Heat-bath dynamics of the paths of a 4-state Markov chain

A doubly infinite sequence of the letters a, b, c, d is a stationary Markov chain, whose transition matrix is [[2,1,1,2], [4,0,1,1], [3,0,0,3], [2,0,3,1]]/6. At rate 1 each site is redrawn given all the others. Bound the generator's gap Δ in equilibrium.

All bounds are rounded outwards (lower ones down, upper ones up). The percentage width comes from the printed bounds, as does the percentage after “at least”, which is rounded down.

Minus the generator is H = Σhᵢ, with projectors hᵢ = 1 − (conditional average over site i). In each context, with a dot for that site, the odds of a:b:c:d are
4:4:3:4 in a·a
2:1:0:6 in a·c
4:1:3:2 in a·d
8:0:3:2 in b·a
4:0:0:3 in b·c
8:0:3:1 in b·d
1:0:0:1 in c·a
1:0:0:3 in c·c
2:0:0:1 in c·d
4:0:9:2 in d·a
2:0:0:3 in d·c
4:0:9:1 in d·d
Elsewhere its value is forced.
The moves connect all fillings of 2 or more sites, so only constants are invariant.

Path coupling gives Δ ≥ κ if a one-site difference between two copies always heals faster, by κ, than it spreads. The same update rule extends to forbidden configurations, so the copies may pass through those. The difference heals at rate 1, and spreads at the total variation by which it shifts a neighbour's law. When the site beyond is a, b, c, d, that is:
difference | left | right | worst total
a/b | 11/15, 5/13, 1/2, 11/15 | 74/195, 0, 22/63, 4/15 | 217/195
a/c | 2/5, 25/91, 1/4, 3/5 | 7/15, 0, 1/9, 2/5 | 16/15
a/d | 7/30, 11/156, 1/6, 13/210 | 2/5, 0, 8/45, 12/35 | 19/30
b/c | 7/9, 3/7, 3/4, 3/5 | 9/26, 0, 9/28, 1/4 | 263/234
b/d | 3/5, 1/3, 1/3, 5/7 | 24/65, 0, 6/35, 11/28 | 31/28
c/d | 43/90, 29/84, 5/12, 9/14 | 3/5, 0, 3/20, 9/14 | 9/7
So κ = 1 − 9/7 = −2/7, which fails.

H² is H plus anticommutators, and only nearby ones can be negative. They obey {hᵢ,hⱼ} ≥ −c(hᵢ + hⱼ), with c the largest canonical correlation below 1 between the two sites, given the rest. The leading cases, one for each nonzero value:
context | joint weights | c²
a··a | [[8,8,6,8], [8,0,3,2], [6,0,0,6], [8,0,18,4]] | 0.254
a··c | [[4,2,0,12], [4,0,0,3], [3,0,0,9], [4,0,0,6]] | 189000x² − 25315x + 627 = 0, x = 0.101
a··d | [[8,2,6,4], [8,0,3,1], [6,0,0,3], [8,0,18,2]] | 378000x³ − 120810x² + 8795x − 128 = 0, x = 0.221
b··a | [[16,16,12,16], [0,0,0,0], [6,0,0,6], [4,0,9,2]] | 32760x² − 8927x + 556 = 0, x = 0.176
b··d | [[16,4,12,8], [0,0,0,0], [6,0,0,3], [4,0,9,1]] | 152880x² − 32642x + 1037 = 0, x = 0.175
c··a | [[4,4,3,4], [0,0,0,0], [0,0,0,0], [4,0,9,2]] | 23/90
c··d | [[4,1,3,2], [0,0,0,0], [0,0,0,0], [4,0,9,1]] | 11/70
d··a | [[8,8,6,8], [0,0,0,0], [18,0,0,18], [4,0,9,2]] | 52500x² − 27325x + 3184 = 0, x = 0.344
d··c | [[4,2,0,12], [0,0,0,0], [9,0,0,27], [2,0,0,3]] | 37800x² − 3371x + 27 = 0, x = 0.0803
d··d | [[8,2,6,4], [0,0,0,0], [18,0,0,9], [4,0,9,1]] | 147000x² − 62770x + 3549 = 0, x = 0.360
So c ≤ 3/5: H² ≥ (1 − 2c)H has coefficient −1/5 and fails.

The transfer matrix on a, b, c, d is [[2,1,1,2], [4,0,1,1], [3,0,0,3], [2,0,3,1]]/6. From (3x + 1)²(6x − 1)(x − 1) = 0 its top eigenvalue is 1, with left vector (126, 21, 74, 99) and right (1, 1, 1, 1). So P(aa) = 21/160, P(ab) = 21/320, P(ac) = 21/320, P(ad) = 21/160, P(ba) = 7/160, P(bc) = 7/640, P(bd) = 7/640, P(ca) = 37/320, P(cd) = 37/320, P(da) = 33/320, P(dc) = 99/640, P(dd) = 33/640.

Upper bounds. A test function Σₓe^(ikx)uₓ gives Δ ≤ f/S, its Dirichlet form over its variance, per site. Below, [w] is 1 where the string w occurs and 0 elsewhere. For u = [c] at k = π, f sums probability × rate × |change|² over one direction of each move that contributes: a(c→a)a 21/640 × 4/15 × 1; a(c→a)d 21/640 × 2/5 × 1; a(c→b)a 21/640 × 4/15 × 1; a(c→b)d 21/640 × 1/10 × 1; a(d→c)a 7/160 × 1/5 × 1; a(d→c)d 7/320 × 3/10 × 1; b(c→a)a 7/1280 × 8/13 × 1; b(c→a)d 7/1280 × 2/3 × 1; b(d→c)a 7/1920 × 3/13 × 1; b(d→c)d 7/3840 × 1/4 × 1; d(c→a)a 99/1280 × 4/15 × 1; d(c→a)d 99/1280 × 2/7 × 1; d(d→c)a 11/640 × 3/5 × 1; d(d→c)d 11/1280 × 9/14 × 1. S is the Fourier sum of the covariances at all distances, and both come from unrounded values. The best few distinct bounds from each length of string, with k the best multiple of π/2 or π/3 for each u:
u | mean | covariance at distance 0, 1, … | k | S | f | Δ ≤
[c] | 37/160 | 0.178, −0.0535, 0.0236 | π | 3219/8960 | 0.1161 | 0.324
[d] | 99/320 | 0.214, −0.0442, 0.0246 | π | 0.378 | 0.159 | 0.421
[b] − [c] | −53/320 | 0.269, −0.0384, 0.0249 | π | 0.4203 | 0.1918 | 0.457
[c] − [d] | −5/64 | 0.535, −921/4096, 0.0905 | π | 6549/5120 | 0.340 | 0.266
[cd] | 37/320 | 0.102, −0.0134, 0.0155 | π | 0.17860 | 0.10126 | 0.567
[dc] | 99/640 | 0.131, −0.0239, 0.0147 | π | 0.2231 | 0.1083 | 0.486
Optimizing u on 2, 3, 4, 5 sites (8, 25, 77, 237 parameters, 0.3 s) gives Δ ≤ 0.259, 0.24785, 0.24767, 0.24766 at k = π.

Lower bounds. Let εₘ be the least nonzero level of m consecutive terms with the worst fixed boundary. Terms more than 1 apart commute, so their products are ≥ 0, and ‖h‖ ≤ 1. Squaring the block and adding its translates, as Knabe did, then gives Δ ≥ (mεₘ − 1)/(m − 1). Gosset and Mozgunov's weights j(m + 1 − j) on the terms give (35/32)(ε₅ − 1/7) at m = 5. A semidefinite program also finds a γ for which H² − γH splits into positive m-term pieces and positive distant products, so Δ ≥ γ.
m | largest matrix | εₘ ≥ | that boundary | Knabe | Gosset–Mozgunov | unknowns in the program | γ | seconds
2 | 12 | 0.4000 | d…d | none | none | 32 | 0.0563 | 0.09
3 | 37 | 0.3607 | d…d | 0.0410 | 0.0843 | 419 | 0.232 | 0.3
4 | 114 | 0.3215 | d…d | 0.0953 | 0.144 | 4341 | 0.24732 | 23
5 | 351 | 0.3031 | d…d | 0.128 | 0.175 | – | not run | 0.5

So 0.24732 ≤ Δ ≤ 0.24766, a width of 0.14% of the upper bound. The level ε₅ exceeds Δ by at least 22%.